Two electrons in a tilted box, in one dimension

Two electrons (ħ = m = 1) move in the continuum between hard walls at x = ±2, in the potential v(x) = 0.2x. They have the softened Coulomb repulsion w(r) = 2/√(r² + 0.0625). E is the lowest singlet, and E′ the lowest triplet.

Bounds, including those on w, one-electron levels and Onsager's cost, are rounded outwards (lower ones down, upper ones up). Gaps come from the printed numbers.

The lowest one-electron levels are:
orbital | free wavenumber | energy to first order in v | certified at least
1 | (1/4)π | 0.308 + 0 | 0.286
2 | (1/2)π | 1.234 + 0 | 1.240
3 | (3/4)π | 2.776 + 0 | 2.779
4 | π | 4.935 + 0 | 4.937
Dropping w gives E ≥ 2 × 0.286 = 0.572, and w ≥ w(4) ≥ 0.499 raises that to 1.071.

Onsager: w is positive definite, so the two electrons with countercharges 0.6 and 0.6 at −1 and 0.75 have energy ≥ 0, self-terms included. In place of their repulsion, v gains 0.6w(|x + 1|) + 0.6w(|x − 0.75|), at a cost of ½(2 + 0.6² + 0.6²)w(0) + 0.36w(1.75) ≤ 11.288. The new levels give E ≥ 2 × 3.749 − 11.288 = −3.790, worse than dropping w.

A preliminary trial state gives E ≤ 2.82. Bazley's inequality w ≥ P[P(w + c)⁻¹P]⁻¹P − c holds for any projection P and shift c > 0. If P keeps the orbital products with energy under the cutoff 2.82 + c, all others stay at or above 2.82, and a finite matrix gives the bound. For the orbitals (1,1) alone, ⟨w⟩ ≈ 3.417 would become 1/0.21212 − 2 ≈ 2.714 at c = 2. The cutoff 4.82 keeps five singlets and gives 2.807. The final trial state's main configurations in the first eight orbitals have these uncertified weights.
orbitals | energy | in that matrix's lowest state | in the final trial state
(1,1) | 2 × 0.286 = 0.572 | 0.6450 | 0.6311
(2,2) | 2 × 1.240 = 2.480 | 0.2225 | 0.2309
(1,3) | 0.286 + 2.779 = 3.065 | 0.1022 | 0.1057
(1,2) | 0.286 + 1.240 = 1.526 | 0.0299 | 0.0306
(3,3) | 2 × 2.779 = 5.558 | left out | 0.0008
(2,3) | 1.240 + 2.779 = 4.019 | 0.0004 | 0.0004
(2,4) | 1.240 + 4.937 = 6.177 | left out | 0.0002
all others | – | under 0.0005 | 0.0003

Rayleigh–Ritz gives upper bounds, and gaps are relative to w's effect, 2.24.
c | cutoff | states | lower | upper | gap | time
2 | 4.82 | 5 | 2.807 | 2.822 | 0.67% | 20 ms
10 | 12.82 | 16 | 2.8125 | 2.8146 | 0.094% | 20 ms
30 | 32.82 | 41 | 2.81328 | 2.81347 | 0.0085% | 20 ms
At the fixed cutoff 12.82, c = 0.5 gives 2.80811, c = 5 gives 2.81151, c = 10 gives 2.81258 and c = 11 gives only the omitted states' 12.82 − 11 = 1.82. Altogether 2.81328 ≤ E ≤ 2.81347.

The same method encloses the other state.
state | bound without w | main orbitals and weight | lower | upper | minus E
lowest triplet | 1.526 | (1,2), 95% | 2.92346 | 2.92361 | [0.10999, 0.11033]

Other repulsions give:
w | E | E′ − E
0.2/√(r² + 0.0625) | [0.90007, 0.90012] | [0.77902, 0.77908]
0.5/√(r² + 0.0625) | [1.33792, 1.33810] | [0.56392, 0.56414]
1/√(r² + 0.0625) | [1.93654, 1.93684] | [0.32146, 0.32184]
3/√(r² + 0.0625) | [3.49689, 3.49696] | [0.04277, 0.04298]